Example 1. Bounds on the energy as Sc–H changes: Sc(O)H (singlet), in 6-31G

Sc(O)H, bent to 120°. Its nuclei are fixed at these points, in Å:
Sc 0.104 −0.392 0
O −0.11 1.214 0
H −1.306 −1.478 0
We keep 10 electrons in 28 localized RHF/6-31G orbitals, and freeze 20 core electrons. They are 5 filled, 6 empty valence and 17 outer. We vary Sc–H, and find the orbitals anew at each point.

At each point H is the Hamiltonian in those orbitals, defined by its integrals rounded to doubles, and E₀ is its lowest singlet energy, in this finite basis and not the continuum. Energies are in millihartree, measured from −835.09599 hartree. Hartree–Fock means the solution that our iterations reach, which need not be the lowest. Bounds are proved, rounding errors included, and other numbers are only computed. The bounds are rounded outwards, and the windows between them come from the printed numbers. A solve can stop short of its optimum, usually by under 0.1 millihartree, so two solves of the same program can differ slightly.

A lower bound L comes from a semidefinite program that writes H − L as a sum of squares, plus terms that vanish at this electron number and spin. The P, Q and G conditions supply the squares O†O in which O is a sum of terms a_p a_q (P), of terms a†_p a†_q (Q), or of terms a†_p a_q and a constant (G). The T2′ condition supplies (C + u)†(C + u) + (C + v)(C + v)†, whose three-body parts cancel. Here C is a sum of cubic terms a†_p a_q a_r, and u and v are sums of single annihilators. The T1 condition supplies C†C + CC† with C a sum of terms a_p a_q a_r. For a singlet, T1 and T2′ each split by the spin of C, into a doublet and a quartet part. The quartet part of T2′ has no u or v, so it is plain T2. The dual program minimizes the energy over one- and two-electron density matrices that give the vanishing terms a zero mean and no allowed square a negative one. No real state need have these relaxed density matrices. A square's mean is a quadratic form in its coefficients, so each condition says that this form's matrix has no negative eigenvalue. To write it, we normal-order the terms with respect to Hartree–Fock, and count distinct products of spin-orbital operators as orthonormal.

In the tables of lower bounds, each row adds its own conditions to P, Q and G. T2′ there means its doublet part. Some rows restrict the index triples pqr of C, but not u and v. Occupied means filled in Hartree–Fock, and outer orbitals are the empty ones beyond the valence shells. Before the bound comes the lowest eigenvalue of the added matrix at the relaxed density matrices of P, Q and G, in thousandths. A negative eigenvalue is a violation, and any above −0.05 is shown as 0. The charge is the net charge of H, from intrinsic atomic orbitals (built on a minimal ANO-RCC basis, with no 4p shell on Sc), with each outer orbital counted on its own atom.

Upper bounds come from selected-CI trial states of up to about a million determinants. For each state we try two or more choices of orbitals and starting point, suggested by a rough solve with the whole T2′ doublet, and keep the most promising. The number in brackets after each upper bound is the state's second-order perturbation correction, which estimates how far the bound is from the truth, unless the search has missed a lower state. Where a second-order correction has too many terms to sum, we estimate it from a random sample of them. After the rough solve, each solve starts near the trial state's density matrices or from an earlier solution, so a relaxed value that hardly affects the lower bound can stay too close to the trial state's.

To gauge the correlation, we look at some of the strongest pair excitations, which move both electrons of a filled orbital i to an empty one a. Each couples to Hartree–Fock by K = (ia|ia) and lies Δ above it, so mixing in that one alone changes the energy by Δ/2 − √(Δ²/4 + K²). We also test some standard approximations, for the same H, against the bounds, and round them towards the bounds. The Hartree–Fock and coupled-cluster equations have several solutions, and we give the ones that our iterations reach. Our Hartree–Fock solution need not be the lowest, and the approximations' errors depend on it. A leading U means that the method starts from unrestricted Hartree–Fock. Such a method mixes spins, so it may describe a lower state of another spin. We seek an unrestricted Hartree–Fock solution from ten random starts, go on with the most promising, and give it wherever it converges to more than 0.1 below the restricted one. We discard a search that doesn't converge, even if it has already gone far lower.

At 1.78 Å.
Hartree–Fock gives 0.0.
Pair excitations: σ(Sc–O) → σ*(Sc–O) has K = 117 and Δ = 1646, which give −8.3; πz(Sc–O) → πz*(Sc–O) has K = 91 and Δ = 1068, which give −7.7.
Approximations: MP2 −216.4, CCSD −200.5, CCSD(T) −215.0.
The trial state has the natural occupations …, 1.94, 1.93, 0.06, 0.05, … and the charge −0.44, and gives E₀ ≤ −215.2 (−0.24).
conditions | T2′ triples | lowest eigenvalue | E₀ ≥ | window | relaxed charge
P, Q and G alone | 0 | – | −244.7 | 29.5 | −0.41
T2 quartet | – | −6.3 | −235.0 | 19.8 | −0.42
T2′ with no outer index | 1331 | −5.4 | −243.6 | 28.4 | −0.42
T2′ in full | 21952 | −21.3 | −216.7 | 1.5 | −0.44
Too high: CCSD by at least 14.7 and CCSD(T) by at least 0.2. Between the bounds or within 0.1 of them: MP2.

At 2.00 Å, where the nuclei that differ from the full geometry above are at H −1.48 −1.613 0.
Hartree–Fock gives −2.5.
Pair excitations: σ(Sc–O) → σ*(Sc–O) has K = 116 and Δ = 1629, which give −8.2; πz(Sc–O) → πz*(Sc–O) has K = 93 and Δ = 1058, which give −8.1.
Approximations: MP2 −220.9, CCSD −204.9, CCSD(T) −219.7.
The trial state has the natural occupations …, 1.94, 1.93, 0.06, 0.05, … and the charge −0.44, and gives E₀ ≤ −220.0 (−0.22).
conditions | T2′ triples | lowest eigenvalue | E₀ ≥ | window | relaxed charge
P, Q and G alone | 0 | – | −249.0 | 29.0 | −0.41
T2 quartet | – | −6.4 | −239.6 | 19.6 | −0.41
T2′ with no outer index | 1331 | −5.4 | −247.9 | 27.9 | −0.41
T2′ in full | 21952 | −22.0 | −221.5 | 1.5 | −0.43
Too high: CCSD by at least 15.1 and CCSD(T) by at least 0.3. Between the bounds or within 0.1 of them: MP2.

At 2.30 Å, where the nuclei that differ from the full geometry above are at H −1.718 −1.796 0.
Hartree–Fock gives 11.4.
Pair excitations: πz(Sc–O) → πz*(Sc–O) has K = 94 and Δ = 1047, which give −8.4; σ(Sc–O) → σ*(Sc–O) has K = 115 and Δ = 1604, which give −8.2.
Approximations: MP2 −210.4, CCSD −194.9, CCSD(T) −210.2.
The trial state has the natural occupations …, 1.94, 1.93, 0.06, 0.06, … and the charge −0.41, and gives E₀ ≤ −210.3 (−0.39).
conditions | T2′ triples | lowest eigenvalue | E₀ ≥ | window | relaxed charge
P, Q and G alone | 0 | – | −239.2 | 28.9 | −0.38
T2 quartet | – | −6.3 | −230.0 | 19.7 | −0.38
T2′ with no outer index | 1331 | −5.2 | −238.3 | 28.0 | −0.38
T2′ in full | 21952 | −23.2 | −212.0 | 1.7 | −0.41
Too high: CCSD by at least 15.4 and CCSD(T) by at least 0.1. Between the bounds or within 0.1 of them: MP2.

At 2.65 Å, where the nuclei that differ from the full geometry above are at H −1.995 −2.01 0.
Hartree–Fock gives 36.9, and unrestricted 35.6 with ⟨S²⟩ = 0.28.
Pair excitations: πz(Sc–O) → πz*(Sc–O) has K = 96 and Δ = 1037, which give −8.8; σ(Sc–O) → σ*(Sc–O) has K = 114 and Δ = 1576, which give −8.2.
Approximations: MP2 −189.4, CCSD −175.8, CCSD(T) −191.7, UMP2 −184.2, UCCSD −175.7, UCCSD(T) −191.8.
The trial state has the natural occupations …, 1.93, 1.89, 0.10, 0.06, … and the charge −0.35, and gives E₀ ≤ −192.1 (−0.19).
conditions | T2′ triples | lowest eigenvalue | E₀ ≥ | window | relaxed charge
P, Q and G alone | 0 | – | −220.9 | 28.8 | −0.32
T2 quartet | – | −6.4 | −211.5 | 19.4 | −0.33
T2′ with no outer index | 1331 | −5.0 | −220.0 | 27.9 | −0.32
T2′ in full | 21952 | −24.3 | −193.7 | 1.6 | −0.35
Too high: MP2 by at least 2.7, CCSD by at least 16.3, CCSD(T) by at least 0.4, UMP2 by at least 7.9, UCCSD by at least 16.4 and UCCSD(T) by at least 0.3.

At 3.10 Å, where the nuclei that differ from the full geometry above are at H −2.351 −2.284 0.
Hartree–Fock gives 71.4, and unrestricted 50.7 with ⟨S²⟩ = 0.77.
Pair excitations: σ(Sc–H) → σ*(Sc–H) has K = 75 and Δ = 507, which give −10.9; πz(Sc–O) → πz*(Sc–O) has K = 97 and Δ = 1027, which give −9.1.
Approximations: MP2 −161.3, CCSD −152.9, CCSD(T) −169.5, UMP2 −160.5, UCCSD −152.5, UCCSD(T) −169.8.
The trial state has the natural occupations …, 1.93, 1.78, 0.21, 0.06, … and the charge −0.24, and gives E₀ ≤ −170.0 (−0.19).
conditions | T2′ triples | lowest eigenvalue | E₀ ≥ | window | relaxed charge
P, Q and G alone | 0 | – | −199.3 | 29.3 | −0.22
T2 quartet | – | −7.8 | −190.0 | 20.0 | −0.22
T2′ with no outer index | 1331 | −5.0 | −198.4 | 28.4 | −0.22
T2′ in full | 21952 | −25.2 | −171.6 | 1.6 | −0.24
Too high: MP2 by at least 8.7, CCSD by at least 17.1, CCSD(T) by at least 0.5, UMP2 by at least 9.5, UCCSD by at least 17.5 and UCCSD(T) by at least 0.2.

At 3.70 Å, where the nuclei that differ from the full geometry above are at H −2.827 −2.65 0.
Hartree–Fock gives 111.8, and unrestricted 56.7 with ⟨S²⟩ = 0.95.
Pair excitations: σ(Sc–H) → σ*(Sc–H) has K = 83 and Δ = 382, which give −17.3; πz(Sc–O) → πz*(Sc–O) has K = 99 and Δ = 1019, which give −9.5.
Approximations: MP2 −130.8, CCSD −133.8, CCSD(T) −152.0, UMP2 −151.6, UCCSD −134.0, UCCSD(T) −151.0.
The trial state has the natural occupations …, 1.93, 1.54, 0.46, 0.06, … and the charge −0.09, and gives E₀ ≤ −152.0 (−0.17).
conditions | T2′ triples | lowest eigenvalue | E₀ ≥ | window | relaxed charge
P, Q and G alone | 0 | – | −181.9 | 29.9 | −0.08
T2 quartet | – | −10.0 | −172.7 | 20.7 | −0.08
T2′ with no outer index | 1331 | −5.3 | −180.9 | 28.9 | −0.08
T2′ in full | 21952 | −23.4 | −153.8 | 1.8 | −0.09
Too high: MP2 by at least 21.2, CCSD by at least 18.2, UMP2 by at least 0.4, UCCSD by at least 18.0 and UCCSD(T) by at least 1.0. Between the bounds or within 0.1 of them: CCSD(T).

The best bounds put the energy relative to 1.78 Å in these intervals.
point | at least | at most
2.00 Å | −6.3 | −3.3
2.30 Å | 3.2 | 6.4
2.65 Å | 21.5 | 24.6
3.10 Å | 43.6 | 46.7
3.70 Å | 61.4 | 64.7
They prove that 2.00 Å is the lowest of these points.

Example 2. Bounds on the energy as O1–O2 changes: the hydroperoxide ion, in 6-31G

The definitions and methods carry over from above, with every symbol now referring to this example.

The hydroperoxide ion (HO₂⁻, SMILES O[O-], with its heavy atoms numbered from the left). Its nuclei are fixed at these points, in Å:
O1 0.119 0.667 0
O2 −0.018 −0.783 0
H −0.807 0.93 0
We keep 14 electrons in 18 localized RHF/6-31G orbitals, and freeze 4 core electrons. They are 7 filled, 2 empty valence and 9 outer. We vary O1–O2, and find the orbitals anew at each point.

Energies are in millihartree, measured from −150.09137 hartree.

The charge is the net charge of O2, from intrinsic atomic orbitals (built on a minimal ANO-RCC basis), with each outer orbital counted on its own atom.

Our Hartree–Fock solution need not be the lowest, and the approximations' errors depend on it.

At 1.46 Å.
Hartree–Fock gives 0.0.
Pair excitations: σ(O1–O2) → σ*(O1–O2) has K = 204 and Δ = 1574, which give −26.0; σ(O1–H) → σ*(O1–H) has K = 187 and Δ = 1980, which give −17.5.
Approximations: MP2 −242.0, CCSD −250.4, CCSD(T) −254.8.
The trial state has the natural occupations …, 1.96, 1.93, 0.07, 0.03, … and the charge −0.76, and gives E₀ ≤ −255.7 (−0.14).
conditions | T2′ triples | lowest eigenvalue | E₀ ≥ | window | relaxed charge
P, Q and G alone | 0 | – | −305.0 | 49.3 | −0.75
T1 | – | −7.8 | −288.8 | 33.1 | −0.75
T2′ with a repeated index | 936 | −7.9 | −299.2 | 43.5 | −0.75
T2′ in full | 5832 | −25.6 | −257.3 | 1.6 | −0.76
Too high: MP2 by at least 13.7, CCSD by at least 5.3 and CCSD(T) by at least 0.9.

At 1.70 Å, where the nuclei that differ from the full geometry above are at O2 −0.041 −1.025 0.
Hartree–Fock gives 1.1, and unrestricted −1.2 with ⟨S²⟩ = 0.26.
Pair excitations: σ(O1–O2) → σ*(O1–O2) has K = 184 and Δ = 1169, which give −28.3; σ(O1–H) → σ*(O1–H) has K = 188 and Δ = 1935, which give −18.1.
Approximations: MP2 −246.1, CCSD −257.7, CCSD(T) −264.6, UMP2 −229.7, UCCSD −257.6, UCCSD(T) −263.2.
The trial state has the natural occupations …, 1.96, 1.89, 0.11, 0.03, … and the charge −0.71, and gives E₀ ≤ −265.6 (−0.13).
conditions | T2′ triples | lowest eigenvalue | E₀ ≥ | window | relaxed charge
P, Q and G alone | 0 | – | −317.3 | 51.7 | −0.69
T1 | – | −8.5 | −301.1 | 35.5 | −0.70
T2′ with a repeated index | 936 | −14.5 | −310.4 | 44.8 | −0.70
T2′ in full | 5832 | −28.3 | −267.4 | 1.8 | −0.71
Too high: MP2 by at least 19.5, CCSD by at least 7.9, CCSD(T) by at least 1.0, UMP2 by at least 35.9, UCCSD by at least 8.0 and UCCSD(T) by at least 2.4.

At 2.05 Å, where the nuclei that differ from the full geometry above are at O2 −0.075 −1.374 0.
Hartree–Fock gives 37.3, and unrestricted 4.3 with ⟨S²⟩ = 0.83.
Pair excitations: σ(O1–O2) → σ*(O1–O2) has K = 149 and Δ = 970, which give −22.4; σ(O1–H) → σ*(O1–H) has K = 188 and Δ = 1938, which give −18.1.
Approximations: MP2 −206.1, CCSD −226.2, CCSD(T) −239.2, UMP2 −190.4, UCCSD −227.9, UCCSD(T) −233.4.
The trial state has the natural occupations …, 1.96, 1.81, 0.20, 0.03, … and the charge −0.69, and gives E₀ ≤ −238.8 (−0.11).
conditions | T2′ triples | lowest eigenvalue | E₀ ≥ | window | relaxed charge
P, Q and G alone | 0 | – | −297.1 | 58.3 | −0.66
T1 | – | −13.1 | −279.2 | 40.4 | −0.67
T2′ with a repeated index | 936 | −26.2 | −286.6 | 47.8 | −0.67
T2′ in full | 5832 | −39.5 | −242.2 | 3.4 | −0.68
Too high: MP2 by at least 32.7, CCSD by at least 12.6, UMP2 by at least 48.4, UCCSD by at least 10.9 and UCCSD(T) by at least 5.4. Between the bounds or within 0.1 of them: CCSD(T).

At 2.45 Å, where the nuclei that differ from the full geometry above are at O2 −0.112 −1.772 0.
Hartree–Fock gives 73.3, and unrestricted 8.3 with ⟨S²⟩ = 0.98.
Pair excitations: σ(O1–H) → σ*(O1–H) has K = 188 and Δ = 1937, which give −18.1; s(O2) → σ*(O1–O2) has K = 139 and Δ = 1478, which give −13.0.
Approximations: MP2 −157.7, CCSD −188.9, CCSD(T) −217.5, UMP2 −173.5, UCCSD −205.4, UCCSD(T) −211.3.
The trial state has the natural occupations …, 1.96, 1.69, 0.33, 0.03, … and the charge −0.75, and gives E₀ ≤ −207.8 (−0.10).
conditions | T2′ triples | lowest eigenvalue | E₀ ≥ | window | relaxed charge
P, Q and G alone | 0 | – | −277.6 | 69.8 | −0.65
T1 | – | −15.0 | −257.2 | 49.4 | −0.67
T2′ with a repeated index | 936 | −19.0 | −267.2 | 59.4 | −0.66
T2′ in full | 5832 | −32.0 | −222.1 | 14.3 | −0.67
Too high: MP2 by at least 50.1, CCSD by at least 18.9, UMP2 by at least 34.3 and UCCSD by at least 2.4. Between the bounds or within 0.1 of them: CCSD(T) and UCCSD(T).

At 2.95 Å, where the nuclei that differ from the full geometry above are at O2 −0.159 −2.27 0.
Hartree–Fock gives 100.2. Our unrestricted search doesn't converge to a solution more than 0.1 lower here, so we discard it, however low it has gone.
Pair excitations: pz(O2) → p′(O2) has K = 38 and Δ = 39, which give −23.2; p(O2) → p′(O2) has K = 38 and Δ = 40, which give −22.9.
Approximations: MP2 −113.4, CCSD −157.4, CCSD(T) −277.6.
The trial state has the natural occupations …, 1.97, 1.45, 0.55, 0.03, … and the charge −0.88, and gives E₀ ≤ −185.7 (−0.14).
conditions | T2′ triples | lowest eigenvalue | E₀ ≥ | window | relaxed charge
P, Q and G alone | 0 | – | −271.6 | 85.9 | −0.65
T1 | – | −15.0 | −249.7 | 64.0 | −0.68
T2′ with a repeated index | 936 | −12.0 | −262.8 | 77.1 | −0.64
T2′ in full | 5832 | −24.2 | −220.1 | 34.4 | −0.65
Too low: CCSD(T) by at least 57.5. Too high: MP2 by at least 72.3 and CCSD by at least 28.3.

At 3.65 Å, where the nuclei that differ from the full geometry above are at O2 −0.226 −2.967 0.
Hartree–Fock gives 116.8, and unrestricted 40.6 with ⟨S²⟩ = 1.00.
Pair excitations: pz(O2) → p′(O2) has K = 40 and Δ = 12, which give −34.4; p(O2) → p′(O2) has K = 40 and Δ = 12, which give −34.4.
Approximations: MP2 −78.8, UMP2 −137.1, UCCSD −179.8, UCCSD(T) −198.2. Our CCSD iterations don't converge.
The trial state has the natural occupations …, 1.97, 1.13, 0.86, 0.03, … and the charge −0.99, and gives E₀ ≤ −176.7 (−0.07).
conditions | T2′ triples | lowest eigenvalue | E₀ ≥ | window | relaxed charge
P, Q and G alone | 0 | – | −274.4 | 97.7 | −0.63
T1 | – | −15.6 | −251.7 | 75.0 | −0.66
T2′ with a repeated index | 936 | −10.4 | −265.0 | 88.3 | −0.63
T2′ in full | 5832 | −22.2 | −225.2 | 48.5 | −0.64
Too high: MP2 by at least 97.9 and UMP2 by at least 39.6. Between the bounds or within 0.1 of them: UCCSD and UCCSD(T).

The best bounds put the energy relative to 1.46 Å in these intervals.
point | at least | at most
1.70 Å | −11.7 | −8.3
2.05 Å | 13.5 | 18.5
2.45 Å | 33.6 | 49.5
2.95 Å | 35.6 | 71.6
3.65 Å | 30.5 | 80.6
They prove that 1.70 Å is the lowest of these points.

Example 3. Bounds on the energy as O–H3 changes: hydrogen thioperoxide, in 6-31G

The definitions and methods carry over from above, with every symbol now referring to this example.

Hydrogen thioperoxide (H₂OS, SMILES OS). Its nuclei are fixed at these points, in Å:
O 0.108 0.06 −1.074
S 0.002 −0.092 0.576
H3 −0.72 −0.222 −1.479
H4 −0.173 1.214 0.854
We keep 14 electrons in 20 localized RHF/6-31G orbitals, and freeze 12 core electrons. They are 7 filled, 3 empty valence and 10 outer. We vary O–H3, and find the orbitals anew at each point.

Energies are in millihartree, measured from −473.41176 hartree.

We use the doublet part of T2′, in which C has spin ½ and is a sum of terms E_pq a_r, where E_pq = a†_p↑ a_q↑ + a†_p↓ a_q↓.

The charge is the net charge of H3, from intrinsic atomic orbitals (built on a minimal ANO-RCC basis), with each outer orbital counted on its own atom.

Our Hartree–Fock solution need not be the lowest, and the approximations' errors depend on it.

At 0.96 Å.
Hartree–Fock gives 0.0.
Pair excitations: σ(O–S) → σ*(O–S) has K = 155 and Δ = 1495, which give −15.9; σ(O–H3) → σ*(O–H3) has K = 179 and Δ = 2139, which give −14.9.
Approximations: MP2 −178.7, CCSD −193.3, CCSD(T) −196.0.
The trial state has the natural occupations …, 1.96, 1.95, 0.05, 0.04, … and the charge 0.33, and gives E₀ ≤ −196.4 (−0.37).
conditions | T2′ triples | lowest eigenvalue | E₀ ≥ | window | relaxed charge
P, Q and G alone | 0 | – | −241.1 | 44.7 | 0.32
T2′ with no outer index | 1000 | −10.5 | −235.9 | 39.5 | 0.33
T2′ with at most one outer index | 4000 | −20.0 | −205.2 | 8.8 | 0.33
T2′ in full | 8000 | −21.6 | −198.0 | 1.6 | 0.33
Too high: MP2 by at least 17.7, CCSD by at least 3.1 and CCSD(T) by at least 0.4.

At 1.10 Å, where the nuclei that differ from the full geometry above are at H3 −0.837 −0.262 −1.536.
Hartree–Fock gives 15.9.
Pair excitations: σ(O–H3) → σ*(O–H3) has K = 184 and Δ = 1662, which give −20.1; σ(O–S) → σ*(O–S) has K = 155 and Δ = 1503, which give −15.8.
Approximations: MP2 −169.8, CCSD −184.5, CCSD(T) −187.6.
The trial state has the natural occupations …, 1.96, 1.95, 0.05, 0.04, … and the charge 0.30, and gives E₀ ≤ −188.1 (−0.38).
conditions | T2′ triples | lowest eigenvalue | E₀ ≥ | window | relaxed charge
P, Q and G alone | 0 | – | −233.8 | 45.7 | 0.29
T2′ with no outer index | 1000 | −11.4 | −228.2 | 40.1 | 0.30
T2′ with at most one outer index | 4000 | −21.4 | −197.3 | 9.2 | 0.30
T2′ in full | 8000 | −23.0 | −189.8 | 1.7 | 0.30
Too high: MP2 by at least 18.3, CCSD by at least 3.6 and CCSD(T) by at least 0.5.

At 1.30 Å, where the nuclei that differ from the full geometry above are at H3 −1.009 −0.32 −1.621.
Hartree–Fock gives 60.6.
Pair excitations: σ(O–H3) → σ*(O–H3) has K = 188 and Δ = 1152, which give −29.9; σ(O–S) → σ*(O–S) has K = 156 and Δ = 1514, which give −15.9.
Approximations: MP2 −135.7, CCSD −151.7, CCSD(T) −155.7.
The trial state has the natural occupations …, 1.95, 1.92, 0.08, 0.05, … and the charge 0.25, and gives E₀ ≤ −156.4 (−0.45).
conditions | T2′ triples | lowest eigenvalue | E₀ ≥ | window | relaxed charge
P, Q and G alone | 0 | – | −204.5 | 48.1 | 0.23
T2′ with no outer index | 1000 | −13.5 | −198.2 | 41.8 | 0.23
T2′ with at most one outer index | 4000 | −23.3 | −166.3 | 9.9 | 0.24
T2′ in full | 8000 | −24.9 | −158.4 | 2.0 | 0.25
Too high: MP2 by at least 20.7, CCSD by at least 4.7 and CCSD(T) by at least 0.7.

At 1.55 Å, where the nuclei that differ from the full geometry above are at H3 −1.223 −0.394 −1.726.
Hartree–Fock gives 119.4, and unrestricted 94.5 with ⟨S²⟩ = 0.65.
Pair excitations: σ(O–H3) → σ*(O–H3) has K = 192 and Δ = 759, which give −45.8; σ(O–S) → σ*(O–S) has K = 157 and Δ = 1511, which give −16.1.
Approximations: MP2 −91.9, CCSD −112.1, CCSD(T) −118.3, UMP2 −69.1, UCCSD −111.1, UCCSD(T) −116.7.
The trial state has the natural occupations …, 1.94, 1.83, 0.17, 0.06, … and the charge 0.15, and gives E₀ ≤ −119.3 (−0.55).
conditions | T2′ triples | lowest eigenvalue | E₀ ≥ | window | relaxed charge
P, Q and G alone | 0 | – | −172.0 | 52.7 | 0.12
T2′ with no outer index | 1000 | −17.5 | −164.4 | 45.1 | 0.13
T2′ with at most one outer index | 4000 | −26.1 | −130.6 | 11.3 | 0.15
T2′ in full | 8000 | −28.9 | −121.9 | 2.6 | 0.15
Too high: MP2 by at least 27.4, CCSD by at least 7.2, CCSD(T) by at least 1.0, UMP2 by at least 50.2, UCCSD by at least 8.2 and UCCSD(T) by at least 2.6.

At 1.80 Å, where the nuclei that differ from the full geometry above are at H3 −1.438 −0.467 −1.831.
Hartree–Fock gives 170.1, and unrestricted 100.7 with ⟨S²⟩ = 0.88.
Pair excitations: σ(O–H3) → σ*(O–H3) has K = 195 and Δ = 534, which give −63.6; σ(O–S) → σ*(O–S) has K = 158 and Δ = 1494, which give −16.5.
Approximations: MP2 −58.4, CCSD −85.2, CCSD(T) −95.7, UMP2 −53.3, UCCSD −85.7, UCCSD(T) −91.8.
The trial state has the natural occupations …, 1.94, 1.67, 0.34, 0.06, … and the charge 0.07, and gives E₀ ≤ −97.1 (−0.71).
conditions | T2′ triples | lowest eigenvalue | E₀ ≥ | window | relaxed charge
P, Q and G alone | 0 | – | −153.5 | 56.4 | 0.04
T2′ with no outer index | 1000 | −21.1 | −145.0 | 47.9 | 0.05
T2′ with at most one outer index | 4000 | −29.1 | −109.8 | 12.7 | 0.06
T2′ in full | 8000 | −32.8 | −100.4 | 3.3 | 0.07
Too high: MP2 by at least 38.7, CCSD by at least 11.9, CCSD(T) by at least 1.4, UMP2 by at least 43.8, UCCSD by at least 11.4 and UCCSD(T) by at least 5.3.

At 2.20 Å, where the nuclei that differ from the full geometry above are at H3 −1.781 −0.584 −1.999.
Hartree–Fock gives 230.6, and unrestricted 100.8 with ⟨S²⟩ = 0.98.
Pair excitations: σ(O–H3) → σ*(O–H3) has K = 197 and Δ = 354, which give −87.8; σ(O–S) → σ*(O–S) has K = 161 and Δ = 1463, which give −17.5.
Approximations: MP2 −28.7, CCSD −64.4, CCSD(T) −85.2, UMP2 −50.4, UCCSD −76.9, UCCSD(T) −80.5.
The trial state has the natural occupations …, 1.93, 1.38, 0.64, 0.07, … and the charge 0.01, and gives E₀ ≤ −84.3 (−0.98).
conditions | T2′ triples | lowest eigenvalue | E₀ ≥ | window | relaxed charge
P, Q and G alone | 0 | – | −142.1 | 57.8 | 0.00
T2′ with no outer index | 1000 | −21.7 | −133.9 | 49.6 | 0.01
T2′ with at most one outer index | 4000 | −31.8 | −98.2 | 13.9 | 0.01
T2′ in full | 8000 | −37.6 | −88.3 | 4.0 | 0.01
Too high: MP2 by at least 55.6, CCSD by at least 19.9, UMP2 by at least 33.9, UCCSD by at least 7.4 and UCCSD(T) by at least 3.8. Between the bounds or within 0.1 of them: CCSD(T).

The best bounds put the energy relative to 0.96 Å in these intervals.
point | at least | at most
1.10 Å | 6.6 | 9.9
1.30 Å | 38.0 | 41.6
1.55 Å | 74.5 | 78.7
1.80 Å | 96.0 | 100.9
2.20 Å | 108.1 | 113.7
They prove that 0.96 Å is the lowest of these points.